Sobolev-type inequalities for a three-term power-law potential in three dimensions

(a) A particle in three dimensions has H = −∇² + V with V = r²/4 + r/4 − 10/r (ħ²/2m = 1). E₀ is its lowest energy with angular momentum ℓ = 1. Bound E₀ from below by integrals over the classically allowed region.
(b) As in (a), with ℓ = 2.

Bounds are rounded outwards (lower ones down, upper ones up), and integrals are rounded up. Gaps and percentages come from the rounded numbers as printed.

(a) Writing ψ = rYf(r), with Y a spherical harmonic, makes f a radial function in 5 dimensions, with ∇²f = f″ + 4f′/r and weight r⁴.

On the line, a well −v binds with energy at most κ², where κ^(2p − 1) = Cₚ∫vᵖ, C₁ = 1/2, C₂ = 3/16 and C₃ = 5/36 (Keller's sharp form of Sobolev's inequality). In the variable ln r, H ≥ μ says that the well r²(μ − V) binds with κ ≤ 3/2. V increases, so for μ = V(R) it is enough that Cₚ∫r^(2p − 1)(μ − V)ᵖ dr over (0, R) is at most (3/2)^(2p − 1).

With r = Rs, μ − V = a(1 − s²) + b(1 − s) + k(1/s − 1), where a = R²/4, b = R/4 and k = 10/R. Let Iₚ = ∫r^(2p − 1)(μ − V)ᵖ over (0, R).

I₁ = R²(a/4 + b/6 + k/2) = R⁴/16 + R³/24 + 5R. At R = 0.59, with each term rounded up, that is at most 0.008 + 0.009 + 2.95 = 2.967, within the allowed 3, so E₀ ≥ (1/4)·0.59² + (1/4)·0.59 − 10/0.59 > −16.715.

I₂ = R⁴(a²/24 + 11ab/210 + ak/10 + b²/60 + bk/15 + k²/12) = R⁸/384 + 11R⁷/3360 + R⁶/960 + R⁵/4 + R⁴/6 + 25R²/3. At R = 1.38, with each term rounded up, that is at most 0.04 + 0.04 + 0.01 + 1.26 + 0.61 + 15.87 = 17.83, within the allowed 18, so E₀ ≥ (1/4)·1.38² + (1/4)·1.38 − 10/1.38 > −6.426.

I₃ = R⁶(a³/120 + 71a²b/4620 + 11a²k/420 + ab²/105 + abk/30 + 9ak²/280 + b³/504 + 3b²k/280 + 3bk²/140 + k³/60) = R¹²/7680 + 71R¹¹/295680 + R¹⁰/6720 + 529R⁹/32256 + R⁸/48 + 3R⁷/448 + 45R⁶/56 + 15R⁵/28 + 50R³/3. At R = 1.39, with each term rounded up, that is at most 0.01 + 0.01 + 0.01 + 0.32 + 0.3 + 0.07 + 5.8 + 2.78 + 44.77 = 54.07, within the allowed 2187/40, so E₀ ≥ (1/4)·1.39² + (1/4)·1.39 − 10/1.39 > −6.364.

Upper bound. The mean energy of any trial state is at least E₀. The state f = e^(−ar) has ⟨rⁿ⁺¹⟩/⟨rⁿ⟩ = (n + 5)/(2a), and kinetic energy a². So ⟨H⟩ = a² + 15/(8a²) + 5/(8a) − 5a, which has a minimum near a = 2.65, and a = 8/3 gives E₀ ≤ 64/9 + 135/512 + 15/64 − 40/3 = −26377/4608 < −5.724.

So −6.364 ≤ E₀ ≤ −5.724, a gap of 9.2% of the kinetic energy (6.98). Numerically (uncertified) E₀ ≈ −5.7315. On the same scale the lower bounds −16.715, −6.426 and −6.364 miss it by 157%, 9.9% and 9.1%, and the upper by 0.11%.

(b) Writing ψ = r²Yf(r), with Y a spherical harmonic, makes f a radial function in 7 dimensions, with ∇²f = f″ + 6f′/r and weight r⁶.

In the variable ln r, H ≥ μ says that the well r²(μ − V) binds with κ ≤ 5/2. V increases, so for μ = V(R) it is enough that Cₚ∫r^(2p − 1)(μ − V)ᵖ dr over (0, R) is at most (5/2)^(2p − 1).

With r = Rs, μ − V = a(1 − s²) + b(1 − s) + k(1/s − 1), where a = R²/4, b = R/4 and k = 10/R.

I₁ = R²(a/4 + b/6 + k/2) = R⁴/16 + R³/24 + 5R. At R = 0.9, with each term rounded up, that is at most 0.042 + 0.031 + 4.5 = 4.573, within the allowed 5, so E₀ ≥ (1/4)·0.9² + (1/4)·0.9 − 10/0.9 = −38461/3600 > −10.684.

I₂ = R⁴(a²/24 + 11ab/210 + ak/10 + b²/60 + bk/15 + k²/12) = R⁸/384 + 11R⁷/3360 + R⁶/960 + R⁵/4 + R⁴/6 + 25R²/3. At R = 2.44, with each term rounded up, that is at most 3.28 + 1.69 + 0.22 + 21.63 + 5.91 + 49.62 = 82.35, within the allowed 250/3, so E₀ ≥ (1/4)·2.44² + (1/4)·2.44 − 10/2.44 > −2.000.

I₃ = R⁶(a³/120 + 71a²b/4620 + 11a²k/420 + ab²/105 + abk/30 + 9ak²/280 + b³/504 + 3b²k/280 + 3bk²/140 + k³/60) = R¹²/7680 + 71R¹¹/295680 + R¹⁰/6720 + 529R⁹/32256 + R⁸/48 + 3R⁷/448 + 45R⁶/56 + 15R⁵/28 + 50R³/3. At R = 2.55, with each term rounded up, that is at most 9.9 + 7.2 + 1.8 + 74.8 + 37.3 + 4.7 + 221 + 57.8 + 276.4 = 690.9, within the allowed 5625/8, so E₀ ≥ (1/4)·2.55² + (1/4)·2.55 − 10/2.55 > −1.659.

Upper bound. Take f = φ = √r·e^(−5r/2), so that f′/φ = 1/(2r) − 5/2. Averaging over the normalized φ², ⟨rⁿ⁺¹⟩/⟨rⁿ⟩ = (n + 8)/5, so ⟨1/r²⟩ = 25/42, ⟨1/r⟩ = 5/7, ⟨r⟩ = 8/5 and ⟨r²⟩ = 72/25. Then
  kinetic = ⟨25/4 − 5/(2r) + 1/(4r²)⟩ = 25/4 − 25/14 + 25/168 = 775/168
  potential = ⟨r²/4 + r/4 − 10/r⟩ = 18/25 + 2/5 − 50/7 = −1054/175
and E₀ ≤ 775/168 − 1054/175 = −5921/4200 < −1.409.

So −1.659 ≤ E₀ ≤ −1.409, a gap of 5.6% of the kinetic energy (4.43). Numerically (uncertified) E₀ ≈ −1.4225. On the same scale the lower bounds −10.684, −2.000 and −1.659 miss it by 209%, 13% and 5.3%, and the upper by 0.30%.